A one-dimensional cluster A₂BC with contact forces

The real line holds two bosons A of mass 2, one particle B of mass 9 and one particle C of mass 9. H = Σpᵢ²/2mᵢ + Σgᵢⱼδ(xᵢ − xⱼ) over six pairs (ħ = 1), where g(AA) = −3, g(AB) = −1, g(AC) = −2 and g(BC) = 0. Is A₂BC stable, and where is the bottom E of its spectrum?

Decimal bounds, including those on the margin of stability, are rounded outwards (lower ones down, upper ones up). Percentages come from the printed bounds.

A pair of reduced mass μ has the cusp exp(−κ|x|), with κ = −μg: κ(AA) = 3 × 1 = 3, κ(AB) = 1 × 18/11 = 18/11, κ(AC) = 2 × 18/11 = 36/11 and κ(BC) = 0 × 9/2 = 0. So A₂ is bound at −½ × 3 × 3 = −9/2, AB is bound at −½ × 18/11 × 1 = −9/11 and AC is bound at −½ × 36/11 × 2 = −36/11.

Hall–Post: the internal kinetic energy is the sum of the pairs' relative ones with weights (mᵢ + mⱼ)/22, and each weight divides that pair's energy. That gives E ≥ −(9/2)/(2/11) − 2 × (9/11)/(1/2) − 2 × (36/11)/(1/2) = −1809/44 ≥ −41.1137.

Barta: E is at least the least Hψ/ψ of any positive ψ. The product ψ of the six cusps cancels every δ, and decays in each gap at the rate a = Σκ of the pairs spanning it. With vᵢ = −∂ᵢ ln ψ/mᵢ, the six orderings up to reflection have
ordering | a | v | Hψ/ψ = −Σ½mv² | probability
AABC | 87/11, 108/11, 72/11 | −87/22, −21/22, 4/11, 8/11 | −7569/484 − 441/484 − 72/121 − 288/121 = −4725/242 | 0.0930
AACB | 87/11, 108/11, 36/11 | −87/22, −21/22, 8/11, 4/11 | −7569/484 − 441/484 − 288/121 − 72/121 = −4725/242 | 0.1860
ABAC | 87/11, 87/11, 72/11 | −87/22, 0, 15/22, 8/11 | −7569/484 − 225/484 − 288/121 = −4473/242 | 0.1155
ABCA | 87/11, 87/11, 87/11 | −87/22, 0, 0, 87/22 | −7569/484 − 7569/484 = −7569/242 | 0.0956
ACAB | 87/11, 87/11, 36/11 | −87/22, 0, 51/22, 4/11 | −7569/484 − 2601/484 − 72/121 = −5229/242 | 0.2309
BAAC | 36/11, 87/11, 72/11 | −4/11, −51/22, 15/22, 8/11 | −72/121 − 2601/484 − 225/484 − 288/121 = −2133/242 | 0.2790
The least value, in ABCA, proves E ≥ −7569/242 ≥ −31.2769. The probabilities go as 1/Πa, and averaging with their unrounded values gives E ≤ −18.0198.

The v need not be a gradient. Squaring ∂ᵢ + mᵢvᵢ proves E ≥ −max Σ½mv² whenever the separation speeds of two neighbours, before and after their exchange, add up to at least −2g: 6 for AA, 2 for AB, 4 for AC and 0 for BC. The optimum rounds to this, with v reversed and negated in mirror images.
ordering | v | Σ½mv²
AABC | −4, −1, 0.44, 0.66 | 19.8314
AACB | −4, −1, 0.66, 0.44 | 19.8314
ABAC | −3.72, −0.33, 0.23, 1.1 | 19.82635
ABCA | −3.17, 0, 0, 3.13 | 19.8458
ACAB | −3.57, −0.4, 1.94, 0.77 | 19.89655
BAAC | −1.02, −2.41, 0.59, 1.42 | 19.9118
In ABCA, for instance, AB has 3.17 − 1.17 = 2 with BACA, BC has 0 + 0 = 0 with ACBA and CA has 3.13 + 0.87 = 4 with ABAC. Hence E ≥ −19.9118.

For an upper bound, let the rate in a gap depend freely on the two groups that it separates: a = 7.4 for A–ABC, 5.5 for B–A₂C, 9 for C–A₂B, 9.9 for A₂–BC and 9.7 for AB–AC.
ordering | probability | v | Σ½mv² | contacts Σga
AABC | 0.1259 | −3.7, −1.25, 0.1, 1 | 19.80 | −22.2 − 9.9 = −32.1
AACB | 0.2061 | −3.7, −1.25, 22/45, 11/18 | 18.01 | −22.2 − 19.8 = −42
ABAC | 0.1285 | −3.7, −23/90, 0.35, 1 | 18.61 | −7.4 − 9.7 − 18 = −35.1
ABCA | 0.1563 | −3.7, −23/90, 23/90, 3.7 | 27.97 | −7.4 − 14.8 = −22.2
ACAB | 0.2103 | −3.7, −23/90, 2.1, 11/18 | 20.07 | −14.8 − 19.4 − 5.5 = −39.7
BAAC | 0.1729 | −11/18, −2.1, 0.35, 1 | 10.71 | −5.5 − 29.1 − 18 = −52.6
The unrounded entries give E ≤ −19.0807, and sums of 3, 8 and 24 such functions, with identical particles told apart and then symmetrized, give −19.2314, −19.3118 and −19.3487 (1.2 s).

Against E ≤ −19.3487, relative gaps are 112% for Hall–Post, 62% for Barta and 2.6% for the unrounded v, whose bound is −19.8551 (10 ms). Uncertified, the optimum's multipliers (and the trial state) give probability 0.195 (0.207) to ACAB, 0.210 (0.205) to AACB and 0.212 (0.174) to ABCA, the trial state's three likeliest orderings, while ⟨δ⟩ is 4.32 (4.21) for AA, 3.73 (3.47) for AB, 4.82 (4.76) for AC and 3.01 (3.54) for BC.

The same bound on the fragments gives thresholds of at least −15.0343 for B + A₂C, at least −7.7485 for C + A₂B, at least −4.8922 for A + ABC, −9/2 for A₂ + BC and −45/11 for AB + AC. So A₂BC is stable, by at least 4.3144, or about 22% of |E|.